The saturation field of the Hubbard model on a two-dimensional net with triangles, four-rings and three sites per cell

Spin-½ electrons move on an infinite two-dimensional lattice with sites A, B and C in each cell. Each cell's bonds, with the far end's cell offset in brackets, are of four types:
  α: A–B, A–B(1,0)
  β: B–C, B–C(1,1)
  γ: A–A(1,1)
  δ: B–B(1,1)
Coordination numbers are 4 for A, 6 for B, and 2 for C.

  H = −Σ_bonds t T_ij + Σ_sites U d_i,

with T_ij = Σ_σ (c†_iσ c_jσ + h.c.), n_i = n_i↑ + n_i↓ and d_i = n_i↑ n_i↓. Here t = 1 and U = 8. There is n = 1 electron per site. A field adds −ω times the total Sᶻ. What is the least ω = ω_c at which the state with all spins up is a ground state?

Bounds are rounded outwards (lower ones down, upper ones up), and Lanczos's values of Δ up. Percentages come from the printed bounds.

A lower bound on ω_c. The polarized state cannot hop, and is an eigenstate of H with energy 0 per site. If one flipped spin changes H by Δ, a dilute gas of them wins for ω < −Δ. Apply −2 S⁻_A + 3 S⁻_B, summed over the cells R with phase exp(ik·R) at k = (0, π). Lanczos's recursion from this state has the diagonal elements 0, 8, 34112/4265, ≈8.0089, ≈8.0064 and squared couplings 240/13, 853/39, ≈17.567, ≈19.066. Numbers marked ≈ are rounded from exact fractions, which the later steps use. Two vectors give Δ = 4 − √(16 + 240/13) ≤ −1.8703, and further ones −2.2685, −2.3572 and −2.3809.
A larger basis has every configuration, up to translation, that H reaches in a few steps from a flip within one site. With 159 of them, the lowest Δ is about −1.434 at k = (0, 0), −1.889 at (0, π/2), −2.384 at (0, π), −1.317 at (2π/3, −2π/3), −2.016 at (π, 0), −1.607 at (π, π/2) and −1.272 at (π, π). At k = (0, π) the proved bounds are:
steps | configurations | ω_c is at least
1 | 15 | 1.8948
2 | 45 | 2.2819
3 | 91 | 2.3650
4 | 159 | 2.3838
6 | 345 | 2.3893
9 | 757 | 2.3896
The flip can also fall apart. A hole at k = (0, π) changes H by at most −4.0000, and a distant down electron at k = (0, 0) by at most 3.5061, so ω_c ≥ 0.4939, which is no better.

An upper bound. Spread the terms of one cell of H − ωSᶻ − μ Σ n_i over equivalent places in a cluster operator h, or in several (I, II, …). The whole is then a positive sum of symmetric copies of these, so if all spins up is lowest in each, it is an exact ground state. The table has the least ω for which this was proved, with each type of term's total shared equally and with the shares optimized. In equal sharing, each of several clusters counts once for every symmetric copy that it has per cell. Sites are named by position, so B10 is site B of cell (1,0).
row | sites | bonds | equal weights | optimized | excess over 2.3896 | seconds
(a) | B00 C00; A00 A11; B00 B11; A00 B00 | 1β; 1γ; 1δ; 1α | 8.650 | 5.654 | 137% | 0.2
(b) | B00 B11 C11; A00 B00 A11 | 2β 1δ; 1α 1γ | 9.685 | 4.592 | 92% | 0.2
(c) | A00 B00 B11 C11; A00 B00 A11 B11 | 1α 2β 1δ; 2α 1γ 1δ | 6.625 | 3.952 | 65% | 0.4
(d) | A00 B00 B11 C11; A00 A11 B11 A22 | 1α 2β 1δ; 1α 2γ | 5.639 | 4.105 | 72% | 0.3
(e) | A00 B00 A11 B11 C11 | 2α 2β 1γ 1δ | 3.886 | 3.886 | 63% | 0.1
(f) | A00 B00 C00 A11 B11 C11 | 2α 3β 1γ 1δ | 3.986 | 3.884 | 63% | 0.9
(g) | A00 B00 A11 B11 C11 A22 | 2α 2β 2γ 1δ | 4.371 | 3.686 | 54% | 0.9
(h) | A00 B00 A11 B11 C11 B22 C22 | 2α 4β 1γ 2δ | 4.451 | 3.577 | 50% | 4
(i) | A00 B00 A11 B11 C11 B21 A22 | 3α 2β 2γ 1δ | 5.225 | 3.459 | 45% | 4

Row (a), with sites numbered from 1 as listed, has bonds β 12 in I, γ 12 in II, δ 12 in III and α 12 in IV. At ω = 5.66 and μ = 4, take
  h on I = −2 T_12 − 0.162 d_1 + 8 d_2 + 0.081 n_1 − 4 n_2 − 1.336 Sᶻ_1 − 5.66 Sᶻ_2.
  h on II = −T_12 + 2.833(d_1 + d_2)/2 − 1.232(n_1 + n_2)/2 − 2.83(Sᶻ_1 + Sᶻ_2)/2.
  h on III = −T_12 + 5.248(d_1 + d_2)/2 − 2.439(n_1 + n_2)/2 − 2.162(Sᶻ_1 + Sᶻ_2)/2.
  h on IV = −2 T_12 + 5.167 d_1 + 2.914 d_2 − 2.768 n_1 − 1.642 n_2 − 2.83 Sᶻ_1 − 2.162 Sᶻ_2.
All spins up has −7.417, −2.647, −3.52 and −6.906. With Sᶻ lower by ½, 1, 3/2, … the lowest levels exceed that by about 0.001, 0.003, 4.99, 7.00 on I; 0.32, 0.002, 1.74, 2.83 on II; 0.76, 0.001, 1.84, 2.16 on III; 0.95, 0.003, 3.54, 4.99 on IV. So ω_c ≤ 5.66. The table's 5.654 has a separate certificate, not shown, with less rounded coefficients.

Row (b) has bonds β 13 23, δ 12 in I and α 12, γ 13 in II. At ω = 4.6 and μ = 3.487, take
  h on I = −2(T_13 + T_23)/2 − T_12 + 4.731(d_1 + d_2)/2 + 8 d_3 − 2.102(n_1 + n_2)/2 − 3.487 n_3 − 2.808(Sᶻ_1 + Sᶻ_2)/2 − 4.6 Sᶻ_3.
  h on II = −2 T_12 − T_13 + 8.17 d_1 − 0.17 d_3 + 3.269 d_2 − 3.718 n_1 + 0.231 n_3 − 1.385 n_2 − 3.602 Sᶻ_1 − 0.998 Sᶻ_3 − 1.792 Sᶻ_2.
All spins up has −9.293 and −8.068. The levels exceed that by about 0.69, 0.001, 1.40, 2.17, 6.40, 7.41 on I; 0.002, 0.005, 0.35, 1.02, 4.92, 6.39 on II. So ω_c ≤ 4.6. The table's 4.592 has a separate certificate.

Row (e) has bonds α 12 34, β 25 45, γ 13, δ 24. At ω = 3.89 and μ = 2.057, take
  h = −2(T_12 + T_34)/2 − 2(T_25 + T_45)/2 − T_13 − T_24 + 8(d_1 + d_3)/2 + 8(d_2 + d_4)/2 + 8 d_5 − 2.057(n_1 + n_3)/2 − 2.057(n_2 + n_4)/2 − 2.057 n_5 − 3.89(Sᶻ_1 + Sᶻ_3)/2 − 3.89(Sᶻ_2 + Sᶻ_4)/2 − 3.89 Sᶻ_5.
All spins up has −12.006. The levels exceed that by about 0.001, 0.002, 0.65, 1.50, 2.49, 3.54, 4.92, 7.08, 9.73, 11.67. So ω_c ≤ 3.89. The table's 3.886 has a separate certificate.

Row (g) has bonds α 12 34, β 25 45, γ 13 36, δ 24. At ω = 3.69 and μ = 3.581, take
  h = −0.545 T_12 − 1.455 T_34 − 0.97 T_25 − 1.03 T_45 − 0.506 T_13 − 0.494 T_36 − T_24 + 1.822 d_1 + 6.4 d_3 − 0.222 d_6 + 2.892 d_2 + 5.108 d_4 + 8 d_5 − 0.785 n_1 − 2.899 n_3 + 0.103 n_6 − 1.246 n_2 − 2.335 n_4 − 3.581 n_5 − 0.955 Sᶻ_1 − 2.364 Sᶻ_3 − 0.371 Sᶻ_6 − 1.519 Sᶻ_2 − 2.171 Sᶻ_4 − 3.69 Sᶻ_5.
All spins up has −16.278. The levels exceed that by about 0.0004, 0.002, 0.06, 0.29, 1.06, 1.31, 2.58, 3.04, 5.54, 6.66, 10.14, 11.07. So ω_c ≤ 3.69. The table's 3.686 has a separate certificate.

Row (i) is best, and equal weights reach only 3.886. Result: 2.3896 ≤ ω_c ≤ 3.459. So no larger complex can lie more than 1.0694 per flip below the best of the trial states. The upper bound comes from row (i), by a separate certificate that is not shown.